Band minimum with Rashba spin–orbit coupling and a Zeeman term, in a hexagonal lattice with plane group p6

A spin-½ particle in the infinite plane has H = p² + 1.5 p₁σy − 1.5 p₂σx + 0.8 σz + V, where p₁ and p₂ are the components of −i∇ along ∇x and across it (on the side of ∇y), and

V = −0.4 C₁ − 0.5 C₂
C₁ = cos(2x − y) + cos(x − 2y) + cos(x + y)
C₂ = cos(3x − 2y) + cos(2x + y) + cos(x − 3y)

The coordinates are the phases bᵢ·r of the cell's reciprocal basis, so ∇² = ∂x² + ∂x∂y + ∂y², with energies in units of ħ²b₁²/2m. Reciprocal vectors G = (h, j) have integer entries, and |G|² = h² + hj + j². Bound its least energy E₁ over all Bloch vectors.

Bounds are rounded outwards (lower ones down, upper ones up), and squared distances are rounded up. Percentages come from the printed numbers.

Term by term, V ≥ v = −(0.4×3 + 0.5×3) = −2.7. First bound E₀, the least energy of p² + V, whose eigenfunction is positive and so fully symmetric.

function | t = p² | mean square
f₁ = 1 | 0 | 1
f₂ = cos x + cos y + cos(x − y) | 1 | 3/2
f₃ = cos(2x − y) + cos(x − 2y) + cos(x + y) | 3 | 3/2
f₄ = cos 2x + cos 2y + cos(2x − 2y) | 4 | 3/2
f₅ = cos(3x − y) + cos(2x − 3y) + cos(x + 2y) | 7 | 3/2
f₆ = cos(3x − 2y) + cos(2x + y) + cos(x − 3y) | 7 | 3/2
f₇ = cos 3x + cos 3y + cos(3x − 3y) | 9 | 3/2
f₈ = cos(4x − 2y) + cos(2x − 4y) + cos(2x + 2y) | 12 | 3/2
f₉ = cos(4x − y) + cos(3x − 4y) + cos(x + 3y) | 13 | 3/2
f₁₀ = cos 4x + cos 4y + cos(4x − 4y) | 16 | 3/2
f₁₁ = cos(5x − 3y) + cos(3x + 2y) + cos(2x − 5y) | 19 | 3/2

C₁f₁ = f₃
C₂f₁ = f₆
Vf₁ = −0.4 f₃ − 0.5 f₆
C₁f₃ = (3/2) f₁ + f₃ + f₇ + (1/2) f₈
C₂f₃ = (1/2) f₂ + (1/2) f₄ + (1/2) f₅ + (1/2) f₉ + (1/2) f₁₀ + (1/2) f₁₁
Vf₃ = −0.6 f₁ − 0.25 f₂ − 0.4 f₃ − 0.25 f₄ − 0.25 f₅ − 0.4 f₇ − 0.2 f₈ − 0.25 f₉ − 0.25 f₁₀ − 0.25 f₁₁

Orthogonal to f₁ and f₃, p² + V ≥ t + v ≥ 1 − 2.7 = −1.7. So E = −1.716 is a lower bound if the Schur complement of p² + V − E on f₁ and f₃ is nonnegative. Each other function lowers that by at most the product of its couplings over t + v − E, which leaves [[a, b], [b, c]], with
a = 1.716 − 0.375/6.016 ≥ 1.6536
c = 6.474 − 0.09375/0.016 − 0.09375/3.016 − 0.09375/6.016 − 0.24/8.016 − 0.06/11.016 − 0.09375/12.016 − 0.09375/15.016 − 0.09375/18.016 ≥ 0.5133
b = −0.6
As a > 0 and ac ≥ b², E₀ ≥ −1.716. From above, f₁ + u f₃ has energy (−1.2 u + 3.9 u²)/(1 + 1.5 u²), and u = 0.15 gives E₀ ≤ −0.089. More functions give −0.160 ≤ E₀ ≤ −0.159.

Without V the least energy is min [p² − √(2.25 p² + 0.64)] = −3049/3600, so E₁ ≥ −3.55. Multiplying the minimizing spinor plane wave by that eigenfunction gives E₁ ≤ E₀ − 3049/3600 ≤ −1.00. Completing squares, H = (p₁ + 0.75σy)² + (p₂ − 0.75σx)² − 1.125 + 0.8σz + V. A gauge field, even a matrix one, can't bring the kinetic energy below that of the spinor's modulus, so this diamagnetic inequality gives E₁ ≥ E₀ − 1.125 − 0.8 ≥ −2.09. Or give a share s of p² to the spin terms and the rest to V, and add the two parts' least energies. These rows include the best of s = 0.1, 0.2, …, 0.9:

s | spin part ≥ | lattice part ≥ | E₁ ≥
0.3 | −1.97 | −0.28 | −2.25
0.5 | −1.27 | −0.50 | −1.77
0.7 | −1.01 | −0.90 | −1.91

V's symmetries, with the spin turned to match, leave 1/6 of the zone, a triangle with corners Γ = (0, 0), K′ = (2/3, −1/3) and K = (1/3, 1/3). Keep 218 spinor waves, and use H ≥ p² − 1.5 |p| − 3.5 on the rest, with |p| ≥ |G| − max |k|, in a Schur complement at energy 0.4, to get a lower matrix. Cut the domain into cells, and let μ be the lower matrix's least eigenvalue at k, which is at most the lowest band there. For any point c, μ − |k − c|² is concave in k, so its least value at the corners bounds the whole cell. With rounded entries, eight triangles give E₁ ≥ −1.33:

corners | μ there | c | squared distance to c | least difference
Γ, (1/6, −1/12), (1/6, 1/6) | −1.30, −1.30, −1.30 | (0.08, 0.08) | 0.02, 0.03, 0.03 | −1.33
(1/6, −1/12), (1/3, −1/6), (1/6, 1/6) | −1.30, −1.30, −1.30 | (0.25, 0) | 0.03, 0.03, 0.03 | −1.33
(1/6, 1/6), (1/3, −1/6), (1/3, 1/12) | −1.30, −1.30, −1.30 | (0.25, 0) | 0.03, 0.03, 0.03 | −1.33
(1/6, 1/6), (1/3, 1/12), K | −1.30, −1.30, −1.30 | (0.25, 0.25) | 0.03, 0.03, 0.03 | −1.33
(1/3, −1/6), (1/2, −1/4), (1/2, 0) | −1.30, −1.30, −1.30 | (0.42, −0.08) | 0.03, 0.03, 0.02 | −1.33
(1/3, −1/6), (1/2, 0), (1/3, 1/12) | −1.30, −1.30, −1.30 | (0.42, −0.08) | 0.03, 0.02, 0.03 | −1.33
(1/3, 1/12), (1/2, 0), K | −1.30, −1.30, −1.30 | (0.42, 0.17) | 0.03, 0.03, 0.03 | −1.33
(1/2, −1/4), K′, (1/2, 0) | −1.30, −1.30, −1.30 | (0.58, −0.17) | 0.02, 0.03, 0.03 | −1.33

Ritz's value at K′ gives E₁ ≤ −1.29823. The slack is the distance to the best upper bound, as a share of E₀ − E₁ ≈ 1.14. Now bisect the worst cell repeatedly, each half keeping its parent's bound if that is better. Here the corner values and distances aren't rounded.

method | E₁ ≥ | slack | time
diamagnetic | −2.09 | 69% | –
sharing, s = 0.5 | −1.77 | 41% | –
one triangle | −1.41 | 9.8% | 42 ms
eight triangles | −1.320 | 1.9% | 0.4 s
30 triangles | −1.3036 | 0.47% | 1.6 s
120 triangles | −1.2996 | 0.12% | 8.0 s
500 triangles | −1.29846 | 0.020% | 40 s

So −1.29846 ≤ E₁ ≤ −1.29823. At Γ the band is at least −1.2953, so the minimum isn't there. The spin terms gain between 1.34 and 1.35 times what they do without V. At other couplings:

spin–orbit terms times | E₀ − E₁ | without V | a near-best k
0.5 | [0.82, 0.84] | 0.80 | (0, 0)
1 | [1.13, 1.14] | 0.85 | (0.67, −0.33)
1.5 | [1.89, 1.90] | 1.39 | (0, 0)